Random isotopes in a harmonic body-centred cubic lattice: the zero-point energy

Atoms of mass 1 on an infinite body-centred cubic lattice move in three dimensions. A spring along the unit vector d costs ½K(d·(x_i − x_j))², with K = 1 to first neighbours (4 springs per atom). Independently, with probability 1/3, each atom has its mass multiplied by 2.
Bound the quantum ground-state energy per atom, e, with ħ = 1.

Bounds and ranges, including those in percent, are rounded outwards (lower ends down, upper ends up). Gaps and other percentages come from the printed bounds.

Let ξ = 1 or 1/2 be the factor on an atom's inverse mass, so that ξ_k = ⟨ξᵏ⟩ = 5/6, 3/4, 17/24, 11/16. With D the force-constant matrix in mass-weighted coordinates, e = ½ tr √D per atom. This is 2.28693 to 2.28990 if every ξ = 1, and 1.61710 to 1.61921 if every ξ = 1/2. It is jointly concave in the ξ's and, as a trace norm, jointly convex in their square roots. By Jensen's inequality, the uniform crystal with ξ = 5/6 gives e ≤ 2.0904, and that with ξ = 0.8142 ≤ ⟨√ξ⟩² gives e ≥ 2.0635. The latter is also the energy of two pure domains, up to rounding, and in that form e ≥ 2/3 × 2.28693 + 1/3 × 1.61710 ≥ 2.0636.

At most μ₀ = 3 modes per atom can have ω > 0. The moments μ_k = tr Dᵏ per atom are sums over closed walks on the atoms. Staying has the matrix weight Σ K ddᵀ/m, and stepping along a spring −K ddᵀ/m. Using one atom j times brings a factor ξ_j:
μ₁ = 8ξ₁ = 20/3
μ₂ = (64/3)ξ₂ + 8ξ₁² = 194/9
μ₃ = (512/9)ξ₃ + 64ξ₁ξ₂ = 2168/27
μ₄ = (4096/27)ξ₄ + (2048/9)ξ₁ξ₃ + (1096/9)ξ₂² + (80/3)ξ₁²ξ₂ + (32/27)ξ₁⁴ = 1406581/4374

Now 2e sums ω over the modes, and μ_k sums ω²ᵏ. By Hölder's inequality, e ≤ ½√(μ₀μ₁) ≤ 2.2361 and e ≥ ½√(μ₁³/μ₂) ≥ 1.8537. Polynomials that are nonnegative for ω ≥ 0 and have no odd power beyond ω, summed over the modes, do better:
(ω − 1)²(ω − 2)²(ω² + 6ω + 11) = ω⁶ − 12ω⁴ + 75ω² − 108ω + 44 ≥ 0, so 216e ≤ 44μ₀ + 75μ₁ − 12μ₂ + μ₃, or e ≤ 2.1002.
ω(ω − 1.5)²(ω − 2)²(244ω³ + 1708ω² + 4309ω + 4116) = 244ω⁸ − 3194ω⁶ + 16155.25ω⁴ − 47655ω² + 37044ω ≥ 0, so 74088e ≥ 47655μ₁ − 16155.25μ₂ + 3194μ₃ − 244μ₄, or e ≥ 1.9904.

Such polynomials with n double roots need the moments up to μ_2n, and the best roots are Gauss nodes. The moments are exact, from an expansion in the fluctuations of ξ with the listed number of terms.
n | μ_2n/μ_(2n−1) | terms | e ≥ | e ≤ | gap/upper bound | seconds from n − 1 to n
2 | 4.00 | 1872 | 2.000 | 2.100 | 4.8% | 0.01
3 | 4.31 | 20080 | 2.038 | 2.080 | 2.0% | 0.08
4 | 4.48 | 201408 | 2.0527 | 2.0734 | 1.0% | 1
5 | 4.58 | 1936304 | 2.0589 | 2.0710 | 0.58% | 9
The moments haven't caught up with the lower bound from uniform crystals, and 2.0636 ≤ e ≤ 2.0710.

The random mixture lies at most 0.36% above two pure domains. At other probabilities, with n = 4 or the domains for the lower bound:
probability | μ₁ | μ₂ | e ≥ | e ≤ | excess over domains
0.1 | 7.6 | 4043/150 | 2.2199 (domains) | 2.2281 | at most 0.37%
0.25 | 7 | 563/24 | 2.1194 (domains) | 2.1288 | at most 0.45%
0.5 | 6 | 107/6 | 1.9520 (domains) | 1.9621 | at most 0.52%
0.75 | 5 | 299/24 | 1.7845 (domains) | 1.7939 | at most 0.53%
0.9 | 4.4 | 1403/150 | 1.6840 (domains) | 1.6920 | at most 0.48%